The second electron miniband of an InAs/InP superlattice with three layers in 11.5 nm

At zero in-plane momentum, an electron's envelope u(z) has H = −(d/dz) p (d/dz) + V, with p = (38.1/m) meV nm² for a relative mass m. These model layers repeat without end:

layer | material | d (nm) | V (meV) | m
1 | InP | 3 | 600 | 0.08
2 | InAs | 6 | 0 | 0.023
3 | InAs0.5P0.5 | 2.5 | 300 | 0.05

Enclose miniband 2 for all Bloch vectors, in meV.

All bounds are rounded outwards (lower ones down, upper ones up). Widths, gaps and percentages come from the printed bounds.

A free (Neumann) cut lets u jump, so it can only lower the levels. A hard (Dirichlet) one forces u = 0, and can only raise them. Neither leaves any dependence on the Bloch vector. Cutting all three interfaces leaves boxes with levels V + p(jπ/d)², from j = 0 if free and j = 1 if hard. Here p ≈ 476.25, 1656.5, 762.00 and pπ²/d² ≈ 522.27, 454.14, 1203.3. Rounded outwards, the free levels start 0, 300, 454 and the hard ones 455, 1123, 1504.

Each level is certified by a count. A layer's solution with end values u and w gives ⟨H − E⟩ = a(u² + w²) − 2buw, where q = √(|E − V|/p), a = pq cot qd and b = pq/sin qd (hyperbolic if E < V). Adding these forms gives an exact Schur complement, a cyclic matrix in which neighbouring interfaces couple by −b (the last by +b if u is antiperiodic). So the levels below E number Σ ⌊qd/π⌋, over layers with E > V, plus that matrix's negative pivots (Wittrick–Williams).

By Floquet theory the bottom of miniband 2 is the second antiperiodic level. At E = 445.2, with p and q unrounded in the later columns:

layer | E − V | q | qd | a | b
1 | −154.8 | 0.5701 | 1.710 | 289.87 | 101.50
2 | 445.2 | 0.5184 | 3.111 | −27611.10 | 27624.45
3 | 145.2 | 0.4365 | 1.091 | 172.96 | 374.91

From the interface before layer 1, the diagonal is 462.83, −27321.23, −27438.14 and the corner entry 374.91. These rounded entries have pivots 463, −27343, 0.59, of the same signs as the exact ones, so the count is 0 + 1 = 1 and the bottom is above 445.2.

The top of miniband 2 is the second periodic level. At E = 497.3:

layer | E − V | q | qd | a | b
1 | −102.7 | 0.4644 | 1.393 | 250.22 | 117.04
2 | 497.3 | 0.5479 | 3.287 | 6177.62 | −6243.94
3 | 197.3 | 0.5088 | 1.272 | 119.38 | 405.70

From the interface before layer 1, the diagonal is 369.60, 6427.84, 6297.00 and the corner entry −405.70. These rounded entries have pivots 370, 6391, −0.35, of the same signs as the exact ones, so the count is 1 + 1 = 2 and the top is below 497.3.

Bisecting on the same count gives the levels for each choice of cut:

cut at | bottom ≥ | top ≤ | excess over the last row's width | time
every interface | 300 | 1123 | 1483% | –
middle of layer 1 only | 445.26 | 497.59 | 0.65% | 53 ms on average
middle of layer 2 only | 122 | 567 | 756% | –
middle of layer 3 only | 445 | 620 | 237% | –
no cut | 445.26 | 497.25 | – | 38 ms

With no cut, the bottom is also at most 445.27 and the top at least 497.24, so the width lies in [51.97, 51.99]. Miniband 1 ends in [115.07, 115.08], so the gap below lies in [330.18, 330.20]. Miniband 3 starts in [685.74, 685.75], so the gap above lies in [188.49, 188.51].